Partition function of an Ising antiferromagnet on a prism over a 5-gon

Spins σ = ±1 on sites a to j have H = −ΣJσσ′ over 15 bonds.
J = −1: ab, ae, af, bc, bg, cd, ch, de, di, ej, fg, fj, gh, hi, ij
Bound ln Z at kT = 2.

Bounds are rounded outwards (lower ones down, upper ones up), and the gaps between them come from the printed numbers.

As a trial state, keep only the tree ae, af, bg, cd, ch, di, ej, gh, ij. Correlations multiply along it, with t = tanh(1/2) = 0.4621, so the other bonds' J⟨σσ⟩ are: ab via ejidchg, −t⁸; bc via gh, t³; de via ij, t³; fg via aejidch, −t⁸; fj via ae, t³; hi via cd, t³. Gibbs–Bogoliubov adds (4t³ − 2t⁸)/T to 10 ln 2 + 9 ln cosh(1/2), so ln Z ≥ 8.207. Retuning the tree's correlations gives 8.333, with di moving most, to −0.71.

If a random tree contains each bond with probability ρ, then H is the mean of tree models with couplings J/ρ, and convexity bounds ln Z from above. With the two trees
ae, bg, cd, ch, di, ej, fg, fj, gh
ab, ae, af, bc, de, di, fg, hi, ij
equally likely, ln Z ≤ 10 ln 2 + 6 ln cosh(1) + 3 ln cosh(1/2) ≤ 9.895. Over all 1,805 spanning trees, ρ is the effective resistance: 11/19 on af, bg, ch, di, ej; 58/95 on ab, ae, bc, cd, de, fg, fj, gh, hi, ij. That gives 9.752.

Any n sites can hold Σρ ≤ n − 1, and within that limit the best ρ evens out |J|/ρ. The densest part is the whole graph, with Σ|J| = 15 for nine tree bonds. So ln Z ≤ 10 ln 2 + 9 ln cosh(5/6) ≤ 9.751, whatever the signs.

Splitting Z by the relative signs of some spins merges them into one, which feels the sum of their fields. Each line bounds one branch's ln Z with its own best ρ, after any constant ΣJσσ′/T among the merged spins.
a = g: field −2b − e − 2f − h; 9 ln 2 + 2 ln cosh(1) + 6 ln cosh(11/12) ≤ 9.337
a = −g: field −e + h; 9 ln 2 + 6 ln cosh(3/4) + 2 ln cosh(1/2) ≤ 8.029
a = g = c: field −3b − d − e − 2f − 2h; 8 ln 2 + ln cosh(3/2) + 6 ln cosh(1) ≤ 9.00331
a = g = −c: field −b + d − e − 2f; 8 ln 2 + ln cosh(1) + 4 ln cosh(7/8) + 2 ln cosh(1/2) ≤ 7.58750
a = −g = c: field −b − d − e; 8 ln 2 + 4 ln cosh(3/4) + 3 ln cosh(1/2) ≤ 6.93859
a = −g = −c: field b + d − e + 2h; 8 ln 2 + ln cosh(1) + 4 ln cosh(7/8) + 2 ln cosh(1/2) ≤ 7.58750
a = g = c = d: field −3b − 2e − 2f − 2h − i; −1/2 + 7 ln 2 + ln cosh(3/2) + 5 ln cosh(11/10) ≤ 7.76716
a = g = c = −d: field −3b − 2f − 2h + i; 1/2 + 7 ln 2 + ln cosh(3/2) + 4 ln cosh(1) + ln cosh(1/2) ≤ 8.06271
a = g = −c = d: field −b − 2e − 2f − i; 1/2 + 7 ln 2 + 4 ln cosh(1) + 2 ln cosh(1/2) ≤ 7.32739
a = g = −c = −d: field −b − 2f + i; −1/2 + 7 ln 2 + ln cosh(1) + 2 ln cosh(3/4) + 3 ln cosh(1/2) ≤ 5.66269
a = −g = c = d: field −b − 2e − i; −1/2 + 7 ln 2 + ln cosh(1) + 2 ln cosh(3/4) + 3 ln cosh(1/2) ≤ 5.66269
a = −g = c = −d: field −b + i; 1/2 + 7 ln 2 + 6 ln cosh(1/2) ≤ 6.07272
a = −g = −c = d: field b − 2e + 2h − i; 1/2 + 7 ln 2 + 4 ln cosh(1) + 2 ln cosh(1/2) ≤ 7.32739
a = −g = −c = −d: field b + 2h + i; −1/2 + 7 ln 2 + 2 ln cosh(1) + 4 ln cosh(1/2) ≤ 5.70005
The table sums Z over these branches and those of further splits, giving each its own retuned tree for the lower bound. The spins are picked greedily for the upper bound, in an untimed search. Gaps are relative to ln Z − 10 ln 2, which by enumeration is 1.951.
spins merged | ln Z ≥ | ln Z ≤ | gap | time
ag | 8.517 | 9.577 | 54% | 0.09 s
agc | 8.676 | 9.481 | 41% | 0.2 s
agcd | 8.798 | 9.199 | 21% | 0.2 s
agcdj | 8.873 | 9.013 | 7.2% | 0.1 s
agcdjh | 8.882 | 8.883 | 0.051% | 0.06 s

Of five rings of 4 bonds, none is frustrated; of two rings of 5 bonds, all are frustrated. Enumeration gives the levels −11 (×10), −9 (×20), −7 (×20), −5 (×80), … and ln Z = 8.882. Bethe's choice ρ = 1 gives 8.733, which the bounds already show to be too low. At other temperatures, without branching, ln Z is bounded as follows.
T | tree ≥ | exact | reweighted ≤
8 | 7.00 | 7.05 | 7.13
4 | 7.22 | 7.41 | 7.70
1 | 12.77 | 13.59 | 16.01
1/2 | 23.40 | 24.34 | 30.71